Which of P, Q, G, T1 and T2 are needed: the valence electrons of BS⁺ at 1.85 Å

BS⁺, with its nuclei 1.85 Å apart along z. We keep 8 electrons in 8 atom-centred combinations of ROHF/cc-pVDZ orbitals of the triplet, and freeze the other 12. They are 1 = s(S), 2 = sp(B→S), 3 = sp(S→B), 4 = px(B), 5 = px(S), 6 = sp(B), 7 = py(S), 8 = py(B).

H = Σ h_pq E_pq + ½ Σ (pq|rs)(E_pq E_rs − δ_qr E_ps), where E_pq = a_p†a_q + b_p†b_q, and a and b annihilate up and down electrons. Our bounds are for this finite model, defined by these rounded integrals, with h_pq = h_qp, (pq|rs) = (qp|rs) = (rs|pq) and all others zero. Repulsion integrals under 6 were replaced by their mean field. All energies are in millihartree.
h11 = −3746, h22 = −3249, h33 = −3655, h44 = −2697, h55 = −3366, h66 = −2562, h77 = −3382, h88 = −2692, h12 = −67, h13 = −297, h16 = 88, h23 = −383, h26 = −2, h36 = 220, h45 = −86, h78 = −88
(11|11) = 568, (11|22) = 286, (11|33) = 472, (11|44) = 226, (11|55) = 480, (11|66) = 194, (11|77) = 484, (11|88) = 226, (22|22) = 636, (22|33) = 402, (22|44) = 491, (22|55) = 316, (22|66) = 425, (22|77) = 317, (22|88) = 491, (33|33) = 597, (33|44) = 298, (33|55) = 472, (33|66) = 255, (33|77) = 476, (33|88) = 297, (44|44) = 496, (44|55) = 255, (44|66) = 465, (44|77) = 250, (44|88) = 444, (55|55) = 493, (55|66) = 215, (55|77) = 441, (55|88) = 249, (66|66) = 609, (66|77) = 214, (66|88) = 466, (77|77) = 501, (77|88) = 255, (88|88) = 496
(12|12) = 10, (13|13) = 62, (15|15) = 96, (17|17) = 97, (23|23) = 16, (24|24) = 77, (26|26) = 14, (28|28) = 77, (35|35) = 44, (36|36) = 11, (37|37) = 45, (46|46) = 53, (48|48) = 26, (57|57) = 28, (68|68) = 54
(11|12) = 22, (11|13) = −28, (11|16) = −11, (11|23) = −16, (11|26) = −11, (11|36) = −25, (22|12) = −45, (22|13) = 50, (22|23) = 42, (22|26) = −29, (22|36) = −20, (22|45) = 9, (22|78) = 9, (33|13) = 63, (33|16) = −11, (33|23) = 25, (33|26) = −25, (33|36) = −46, (33|45) = 9, (33|78) = 10, (44|12) = −34, (44|13) = 36, (44|16) = 8, (44|23) = 20, (55|13) = 29, (55|16) = −10, (55|26) = −13, (55|36) = −29, (66|12) = −31, (66|13) = 31, (66|16) = 19, (66|23) = 10, (66|36) = 30, (66|45) = −12, (66|78) = −11, (77|13) = 30, (77|16) = −10, (77|26) = −13, (77|36) = −30, (88|12) = −34, (88|13) = 36, (88|16) = 8, (88|23) = 20
(12|13) = −18, (12|23) = −7, (13|23) = 17, (13|36) = −10, (13|45) = 6, (13|78) = 6, (14|15) = −7, (14|24) = −7, (15|24) = 13, (15|34) = 7, (15|35) = 32, (15|56) = −6, (17|18) = −7, (17|28) = 13, (17|37) = 33, (17|38) = 7, (17|67) = −6, (18|28) = −7, (23|26) = −7, (23|36) = −7, (24|25) = 8, (24|35) = 16, (24|46) = 36, (24|56) = −7, (27|28) = 8, (28|37) = 16, (28|67) = −7, (28|68) = 37, (34|35) = 6, (37|38) = 6, (46|56) = −8, (67|68) = −7

We want the energy E of the lowest triplet to within 10. In which order should the standard conditions be added, and which make others redundant? The variational 2-RDM (two-electron reduced density matrix) lower bound, or bootstrap, is a semidefinite program. Its unknowns are the one- and two-body moments (expectation values), and it minimizes ⟨H⟩ under conditions that the true state meets. The moments that it finds, the minimizer, need not be those of any state. They can be taken real, and averaged over spin rotations and the changes of orbitals' signs that leave H unchanged. For an open shell, averaging over rotations makes the program smaller but the bound weaker. They obey the sum rules ⟨N⟩ = 8, ⟨E_pq N⟩ = 8⟨E_pq⟩ and ⟨S²⟩ = 2. The usual conditions are ⟨O†O⟩ ≥ 0 for every O that removes two electrons (the P condition), adds two (Q) or moves one (G), and each splits into a singlet and a triplet block by the spin of O. We start with P alone. We leave aside doublet T2, which is by far the largest block. At each step we try several further conditions, and keep the cheapest that meets the target, or else the cheapest that gains at least two thirds as much as the best.

For orbital 1, say, α1 = a1†a1, β1 = b1†b1, α1′ = 1 − α1, n1 = E11, m1 = 2 − n1, q1 = n1 − 1, S1 is its spin, and z1 and s1 project on zero and single occupation. A configuration lists the number of electrons in each orbital. The upper bound comes from a truncated configuration-interaction (CI) trial state, here multireference CISD (up to two electrons moved from 21102110 or 21111110), at −17490.357. Its main configurations, with their weights rounded down, are 21102110 25.2%, 21111110 18.5%, 22002110 11.7%, 20211110 10.0%, 20202110 7.1%, 21102101 4.5%. We build several such states with the help of full CI, which is affordable here, and pick one with a small error. Full CI also guides the search, by showing how much is left to gain. Numbers are computed in floating point unless they are called proved. Proved bounds are rounded outwards. Unproved energies and gains can be off by 1 in their last digit, as we round them so that they add up. Working uses the printed numbers, an expectation value given without working uses the unrounded moments, and a 0 may be a small number rounded.

Step 1. P alone gives −21327.030, which leaves a gap of 3836.673. We show a few of the moments, rounded, in units of 10⁻³. We mostly pick ones that differ a lot from the trial state's, or that a test below depends on.
moment | meaning | trial state | minimizer
m1 | holes in s(S) | 32 | −1851
q2 | excess electrons in sp(B→S) | −7 | 1954
z1 | s(S) empty | 1 | −2456
m1q2 | holes in s(S) times excess electrons in sp(B→S) | 4 | −12165
S1·S2 | spin correlation of s(S) and sp(B→S) | −2 | −1070
E31 | an electron from s(S) to sp(S→B) | −24 | −134
E32 | an electron from sp(B→S) to sp(S→B) | 915 | 1506
Against the trial state, the minimizer changes the terms of H that move no electrons by −2520.26. Among the others, it saves most on moving an electron from sp(B→S) to sp(S→B) (−720.20), then an electron from s(S) to sp(S→B) (−260.35).

To find the numbered tests, we scan thousands of simple inequalities at the minimizer, and pick a few that it breaks, favouring short ones with a large estimated gain.

(1) X = m1 + q2 takes integer values, so X² ≥ X.
⟨X⟩ = ⟨m1 + q2⟩ = −1851 + 1954 = 103
⟨X²⟩ = ⟨1 + m1 + 2 z1 − s2 + 2 m1q2⟩ = 1000 + (−1851) + 2(−2456) − 2549 + 2(−12165) = −32642
⟨½X(X − 1)⟩ = ½(−32642) − ½(103) = −16372.5, which is impossible. The trial state gives 233.

(2) This tests a diagonal element of Q on s(S), with u = a1†b1†.
⟨u†u⟩ = ⟨α1′β1′⟩ = −2456, which is impossible. The trial state gives 1.2.

Erdahl's T1 condition is ⟨O†O + OO†⟩ ≥ 0 for any sum O of products of three annihilators. The three-body terms cancel. T2 is like T1, but for products of a creator followed by two annihilators. Doublet or quartet limits O to that spin.
A condition's cost is its number of Lagrange multipliers: one for an equation or inequality, and r(r + 1)/2 for each spin block with r rows, which makes 6304 for P, Q and G. Its least eigenvalue is that of its matrix at the current minimizer, in the moments' units, with a row for each distinct product of operators. Its gain is the rise in the bound when we add it and solve again.
condition | cost | least eigenvalue | gain
singlet Q | 666 | −2876 | 2460.467
triplet Q | 406 | −1247 | 1930.024
singlet G | 2080 | −11152 | 3541.438
triplet G | 2080 | −5796 | 2667.222
doublet T1 | 14196 | −2915 | 2522.343
quartet T1 | 1596 | −1284 | 1320.469
quartet T2 | 25200 | −5813 | 2374.328
We keep singlet Q, and the gap falls to 1376.206.

Step 2.
moment | meaning | trial state | minimizer
m1 | holes in s(S) | 32 | −499
m1q7 | holes in s(S) times excess electrons in py(S) | −1 | 1265
S4·S5 | spin correlation of px(B) and px(S) | −281 | 982
S7·S8 | spin correlation of py(S) and py(B) | 0 | 982
E31 | an electron from s(S) to sp(S→B) | −24 | 625

(3) This tests the spins and occupations of s(S), px(S) and py(S) with the T1 operators u = a1a5b7 and v = b1a5a7, writing (u,v) for ⟨u†v + vu†⟩.
(u,u) = ⟨α1α5β7 + α1′α5′β7′⟩ = ⟨α1′ − α1′α5 − α1′β7 + α5β7⟩ = −249 − 347 − 36 + 0 = −632, which is already impossible
(v,v) = ⟨β1α5α7 + β1′α5′α7′⟩ = ⟨β1′ − β1′α5 − β1′α7 + α5α7⟩ = −249 − 37 − 36 + 0 = −322, which is already impossible
(u,v) = ⟨−a1†b7†b1a7⟩ = −311
For O = u + v, (O,O) = −632 + (−322) + 2(−311) = −1576, which is impossible. The trial state gives 676.

(4) The spin of s(S) can't pair fully with px(S) and py(S) at once. They have spin j ≤ 1, and its product with a spin ½ is at least −(j + 1)/2. So S1·(S5 + S7) ≥ −s1.
⟨s1 + S1·S5 + S1·S7⟩ = −728 + (−465) + (−466) = −1659, which is impossible. The trial state gives 36.

condition | cost | least eigenvalue | gain
triplet Q | 406 | −831 | 287.632
singlet G | 2080 | −2571 | 1227.935
triplet G | 2080 | −1306 | 383.886
doublet T1 | 14196 | −760 | 900.013
quartet T1 | 1596 | −1180 | 816.548
quartet T2 | 25200 | −1660 | 980.670
We keep singlet G, and the gap falls to 148.271.

Step 3.
moment | meaning | trial state | minimizer
q5 | excess electrons in px(S) | 573 | −52
s5 | px(S) singly occupied | 400 | 866
S1·S2 | spin correlation of s(S) and sp(B→S) | −2 | −339
S1·S3 | spin correlation of s(S) and sp(S→B) | 0 | −309
E31 | an electron from s(S) to sp(S→B) | −24 | 388

(5) This tests the amplitude for moving an electron from s(S) to sp(S→B) with the G operators u = b1†a3 and v = b2†a2.
⟨u†u⟩ = ⟨β1′α3⟩ = −122, which is already impossible
⟨v†v⟩ = ⟨α2β2′⟩ = ⟨α2 − α2β2⟩ = 475 − 178 = 297
⟨u†v⟩ = ⟨−a3†b2†b1a2⟩ = −217
For O = 3u + v, ⟨O†O⟩ = 9(−122) + 297 + 6(−217) = −2103, which is impossible. The trial state gives 309.

(6) An orbital that is empty or doubly occupied acts as a spin ½ (Anderson's pseudospin), which adding a pair flips. W = ¼[(n1 − 1)(n5 − 1) − (E15² + E51²)] is a product of the pseudospins of s(S) and px(S). It is ¼ or −¾ if neither is singly occupied, and otherwise 0. So W ≤ ¼(1 − s5).
⟨¼(1 − s5) − W⟩ = ⟨¼ − ¼ q5 − ¼ s5 + ¼ m1q5 + ½ E51²⟩ = 250 − ¼(−52) − ¼(866) + ¼(42) + ½(−213) = −49.5, which is impossible. The trial state gives 12.3.

condition | cost | least eigenvalue | gain
triplet Q | 406 | −383 | 95.734
triplet G | 2080 | −1046 | 107.226
doublet T1 | 14196 | −210 | 102.599
quartet T1 | 1596 | −401 | 97.243
quartet T2 | 25200 | −1210 | 115.455
We keep triplet Q, and the gap falls to 52.537.

Step 4.
moment | meaning | trial state | minimizer
q5 | excess electrons in px(S) | 573 | 201
s5 | px(S) singly occupied | 400 | 690
S2·S6 | spin correlation of sp(B→S) and sp(B) | −46 | −125
S7·S8 | spin correlation of py(S) and py(B) | 0 | −152
E87 | an electron from py(S) to py(B) | 296 | 488
Against the trial state, the minimizer changes the terms of H that move no electrons by −9.65. Among the others, it saves most on moving an electron from py(S) to py(B) (−29.96), then an electron from sp(B→S) to sp(B) (−12.39).

(7) This tests the amplitude for moving an electron from sp(S→B) to sp(B) with the T2 operators u = b2†a2a6, v = b3†a3a6 and w = b6†a3a6.
(u,u) = ⟨α2β2′α6 + α2′β2α6′⟩ = ⟨β2 − α2β2 + α2α6 − β2α6⟩ = 496 − 215 + 188 − 271 = 198
(v,v) = ⟨α3β3′α6 + α3′β3α6′⟩ = ⟨β3 − α3β3 + α3α6 − β3α6⟩ = 547 − 249 + 279 − 230 = 347
(w,w) = ⟨α3α6β6′ + α3′α6′β6⟩ = ⟨β6 + α3α6 − α3β6 − α6β6⟩ = 476 + 279 − 230 − 49 = 476
(u,v) = ⟨−a2†b3†b2a3⟩ = −272
(u,w) = ⟨−a2†b6†b2a3⟩ = −84
(v,w) = ⟨b6†b3 − b6†b3α3 − b6†b3α6⟩ = −55 − (−25) − 18 = −48
For O = 5u + 4v + w, (O,O) = 25(198) + 16(347) + 476 + 40(−272) + 10(−84) + 8(−48) = −1126, which is impossible. The trial state gives 588.

(8) This tests the amplitude for moving an electron from px(B) to px(S) with the T1 operators u = a4a5b5 and v = a4b4a5.
(u,u) = ⟨α4α5β5 + α4′α5′β5′⟩ = ⟨1 − α4 − α5 − β5 + α4α5 + α4β5 + α5β5⟩ = 1000 − 173 − 601 − 601 + 2 + 118 + 255 = 0
(v,v) = ⟨α4β4α5 + α4′β4′α5′⟩ = ⟨1 − α4 − β4 − α5 + α4β4 + α4α5 + β4α5⟩ = 1000 − 173 − 173 − 601 + 27 + 2 + 118 = 200
(u,v) = ⟨b5†b4 − b5†b4α4 − b5†b4α5⟩ = 260 − 8 − 166 = 86
For O = 3u − v, (O,O) = 9(0) + 200 − 6(86) = −316, which is impossible. The trial state gives 32.

condition | cost | least eigenvalue | gain
triplet G | 2080 | −35 | 11.772
doublet T1 | 14196 | −37 | 19.449
quartet T1 | 1596 | −18 | 6.375
quartet T2 | 25200 | −51 | 19.796
The last addition has cut the gain of quartet T1 from 97.243 to 6.375. We keep doublet T1, and the gap falls to 33.088.

Step 5.
moment | meaning | trial state | minimizer
q5 | excess electrons in px(S) | 573 | 216
S2·S3 | spin correlation of sp(B→S) and sp(S→B) | −374 | −395
S2·S6 | spin correlation of sp(B→S) and sp(B) | −46 | −94
S7·S8 | spin correlation of py(S) and py(B) | 0 | −141
E87 | an electron from py(S) to py(B) | 296 | 482

(9) This tests the amplitude for moving an electron from sp(S→B) to sp(B) with the T2 operators u = b6†a2a3, v = b6†a2a6 and w = b6†a3a6.
(u,u) = ⟨α2α3β6′ + α2′α3′β6⟩ = ⟨β6 + α2α3 − α2β6 − α3β6⟩ = 34
(v,v) = ⟨α2α6β6′ + α2′α6′β6⟩ = ⟨β6 + α2α6 − α2β6 − α6β6⟩ = 370
(w,w) = ⟨α3α6β6′ + α3′α6′β6⟩ = ⟨β6 + α3α6 − α3β6 − α6β6⟩ = 468
(u,v) = ⟨a6†a3α2 − a6†a3β6⟩ = −107
(u,w) = ⟨−a6†a2α3 + a6†a2β6⟩ = −62
(v,w) = ⟨a3†a2α6 − a3†a2β6⟩ = −3
For O = 7u + 2v + w, (O,O) = 49(34) + 4(370) + 468 + 28(−107) + 14(−62) + 4(−3) = −262, which is impossible. The trial state gives 575.

(10) This tests the amplitude for moving an electron from sp(B→S) to sp(S→B) with the G operators u = b2†a6, v = b3†a6 and w = b6†a6.
⟨u†u⟩ = ⟨β2′α6⟩ = ⟨α6 − β2α6⟩ = 471 − 256 = 215
⟨v†v⟩ = ⟨β3′α6⟩ = ⟨α6 − β3α6⟩ = 471 − 231 = 240
⟨w†w⟩ = ⟨α6β6′⟩ = ⟨α6 − α6β6⟩ = 471 − 38 = 433
⟨u†v⟩ = ⟨−b3†b2α6⟩ = −226
⟨u†w⟩ = ⟨−b6†b2α6⟩ = −46
⟨v†w⟩ = ⟨−b6†b3α6⟩ = −18
For O = 14u + 13v + 2w, ⟨O†O⟩ = 196(215) + 169(240) + 4(433) + 364(−226) + 56(−46) + 52(−18) = −1344, which is impossible. The trial state gives 3662.

condition | cost | least eigenvalue | gain
triplet G | 2080 | −11 | 4.103
quartet T1 | 1596 | −5.9 | 1.019
quartet T2 | 25200 | −22 | 5.978
We keep triplet G, and the gap falls to 28.985.

We stop here, at our limit of five steps.

The bound falls short of the target.

T2′ extends T2 by letting each of its two squares add its own single annihilators, on any of the same orbitals, to O.
We are left with singlet P, triplet P, singlet Q, singlet G, triplet Q, doublet T1 and triplet G, which cost 20500 and leave 28.985. For comparison, P, Q and G leave 40.765, and all nine blocks leave 26.285. Adding all of T2′ to those, at a cost of 164856, would leave 9.088.

For the member of the multiplet with Sz = S, which S₊ annihilates, instead of the average over rotations, P, Q and G alone would cost 18200 and leave an energy gap of 20.618.

For the conditions that we kept, the Lagrange multipliers write H as a constant plus terms with nonnegative expectation values (a sum-of-squares certificate, too long to print). Rounding them and the trial state, checking in exact arithmetic and rounding the result outwards proves −17519.342 ≤ E ≤ −17490.356.
Evaluating the certificate in the trial state shows where the remaining gap is, rounded so as to add up: 1.186 in singlet P, 2.410 in singlet Q, 10.009 in singlet G, 0.417 in triplet Q, 11.023 in doublet T1 and 3.940 in triplet G. The other condition has under 0.001. Full CI gives −17494.853, so 4.496 of the gap is the trial state's own error.